Bounds on He₆¹⁰⁺ (triangle with its midpoints, R = 1.25 bohr) carried over from other molecules

Two electrons move in the continuum around fixed nuclei: He(1), He(2) and He(3) form an equilateral triangle of side 2R, and He(4), He(5) and He(6) are the midpoints of the sides opposite them, in that order, where R = 1.25. In atomic units Ĥ = h₁ + h₂ + 1/r₁₂, with h = −∇²/2 − 2/r_He(1) − 2/r_He(2) − 2/r_He(3) − 2/r_He(4) − 2/r_He(5) − 2/r_He(6). Energies omit the nuclear repulsion, 9·4/1.25 + 3·4/2.165 + 3·4/2.5 ≈ 39.143. The point group is D3h, with He(1) at (1.44, 0, 0) and He(4) at (−0.72, 0, 0) and the others placed by symmetry. How well do certified results for other charges and sizes bound the energy E of its lowest singlet and triplet, with no new integral?

Bounds are rounded outwards (lower ones down, upper ones up), with L/κ and its weighted sum rounded down and the cost of missing charge up. Percentages come from the printed numbers.

Let another molecule have the certified lower bound L, and fit on some of these centres when enlarged κ times. Scaling gives κT − ΣZ/r + 1/r₁₂ ≥ L/κ with its charges Z, where T is the kinetic energy. Averaging over equivalent placings shares those charges out. From a library of solved molecules of comparable charge and size, a linear program picks some, with weights w that use no more repulsion than Ĥ has (Σw ≤ 1), and leave a share t = 1 − Σwκ ≥ 0 of T. If charges totalling z are missing once w is rounded down, they and tT are bounded like a hydrogenic atom, which costs z²/t for singlets and 5z²/(8t) for triplets. Then E is at least Σ wL/κ less that cost. Each row names a molecule, its charges and the centres that it is put on, and κ is the first two centres' distance here over that in the molecule (rounded up if irrational). The linear program is run with molecules of up to two, five and then six centres, and a run is left out if it closes under a tenth of the remaining gap to the direct upper bound below.

singlets of diatomics | L | κ | Z at He(1) | Z at He(4) | L/κ | w
Ne₂¹⁸⁺ (10, 10) on He(1), He(4) | −115.216 | 2.165064/1.25 ≈ 1.73206 | 10/3 | 10/3 | −66.520 | 0.518
Be₂⁶⁺ (4, 4) on He(1), He(5) | −18.805 | 1.25/2.5 = 0.5 | 4/3 | 4/3 | −37.610 | 0.203
weighted sum |  | 0.99870708 | 749/375 | 749/375 | −42.0922 | 0.721

With z = 3·1/375 + 3·1/375 and t = 0.00129292, E ≥ −42.0922 − 0.1981 = −42.2903.

singlets of up to four centres | L | κ | Z at He(1) | Z at He(4) | L/κ | w
C₃¹⁶⁺ (6, 6, 6) on He(1), He(5), He(4) | −57.372 | 1.25/1 = 1.25 | 2 | 4 | −45.898 | 0.1
C₃¹⁶⁺ (6, 6, 6) on He(1), He(5), He(3) | −56.997 | 1.25/1 = 1.25 | 4 | 2 | −45.598 | 0.2
He₄⁶⁺ (2, 2, 2, 2) on He(1), He(5), He(4), He(6) | −10.002 | 1.25/2 = 0.625 | 2/3 | 2 | −16.004 | 0.6
C₃¹⁶⁺ (6, 6, 6) on He(1), He(2), He(3) | −60.498 | 2.5/1 = 2.5 | 6 | 0 | −24.200 | 0.1
weighted sum |  | 1 | 2 | 2 | −25.7318 | 1

No charge is missing, so E ≥ −25.7318. From above, the library's best singlet trial function for this shape, that of HeH₅⁵⁺ (1, 1, 1, 2, 1, 1) on He(1), He(2), He(3), He(4), He(5), He(6), with κ = 0.625, has T ≤ 2.738, 1/r₁₂ ≤ 0.850 and Σ1/r ≥ 0.663 at He(1), 0.994 at He(2)/He(3), 3.101 at He(4) and 1.194 at He(5)/He(6), so E ≤ 2.738/0.625² + (0.850 − 2·0.663 − 4·0.994 − 2·3.101 − 4·1.194)/0.625 ≤ −17.678.

triplets of diatomics | L | κ | Z at He(1) | Z at He(4) | L/κ | w
Ne₂¹⁸⁺ (10, 10) on He(1), He(4) | −115.216 | 2.165064/1.25 ≈ 1.73206 | 10/3 | 10/3 | −66.520 | 0.518
Be₂⁶⁺ (4, 4) on He(1), He(5) | −18.805 | 1.25/2.5 = 0.5 | 4/3 | 4/3 | −37.610 | 0.203
weighted sum |  | 0.99870708 | 749/375 | 749/375 | −42.0922 | 0.721

With z = 3·1/375 + 3·1/375 and t = 0.00129292, E ≥ −42.0922 − 0.1238 = −42.2160.

triplets of up to four centres | L | κ | Z at He(1) | Z at He(4) | L/κ | w
C₃¹⁶⁺ (6, 6, 6) on He(1), He(5), He(4) | −56.697 | 1.25/1 = 1.25 | 2 | 4 | −45.358 | 0.1
C₃¹⁶⁺ (6, 6, 6) on He(1), He(5), He(3) | −56.175 | 1.25/1 = 1.25 | 4 | 2 | −44.940 | 0.2
He₄⁶⁺ (2, 2, 2, 2) on He(1), He(5), He(4), He(6) | −9.590 | 1.25/2 = 0.625 | 2/3 | 2 | −15.344 | 0.6
C₃¹⁶⁺ (6, 6, 6) on He(1), He(2), He(3) | −59.660 | 2.5/1 = 2.5 | 6 | 0 | −23.864 | 0.1
weighted sum |  | 1 | 2 | 2 | −25.1166 | 1

No charge is missing, so E ≥ −25.1166. From above, the library's best triplet trial function for this shape, that of HeH₅⁵⁺ (1, 1, 1, 2, 1, 1) on He(1), He(2), He(3), He(4), He(5), He(6), with κ = 0.625, has T ≤ 2.977, 1/r₁₂ ≤ 0.473 and Σ1/r ≥ 0.923 at He(1), 0.875 at He(2)/He(3), 2.546 at He(4) and 1.393 at He(5)/He(6), so E ≤ 2.977/0.625² + (0.473 − 2·0.923 − 4·0.875 − 2·2.546 − 4·1.393)/0.625 ≤ −17.238.

Solving this system directly shows the losses. In brackets is each bound's distance from the direct upper bound, relative to the ionization energy (the ion's ground energy, from a separate trial function, less this level's upper bound: −10.200 + 19.325 = 9.125 for ¹A₁′, −10.200 + 18.085 = 7.885 for ³E′):

spin | direct enclosure | direct, without electron repulsion | carried lower bounds | carried upper bound
singlet | [−19.325764, −19.325595] | −20.404 (12%) | −42.2903 (252%), −25.7318 (70%) | −17.678 (18%)
triplet | [−18.08723, −18.08579] | −18.815 (9.2%) | −42.2160 (306%), −25.1166 (89%) | −17.238 (11%)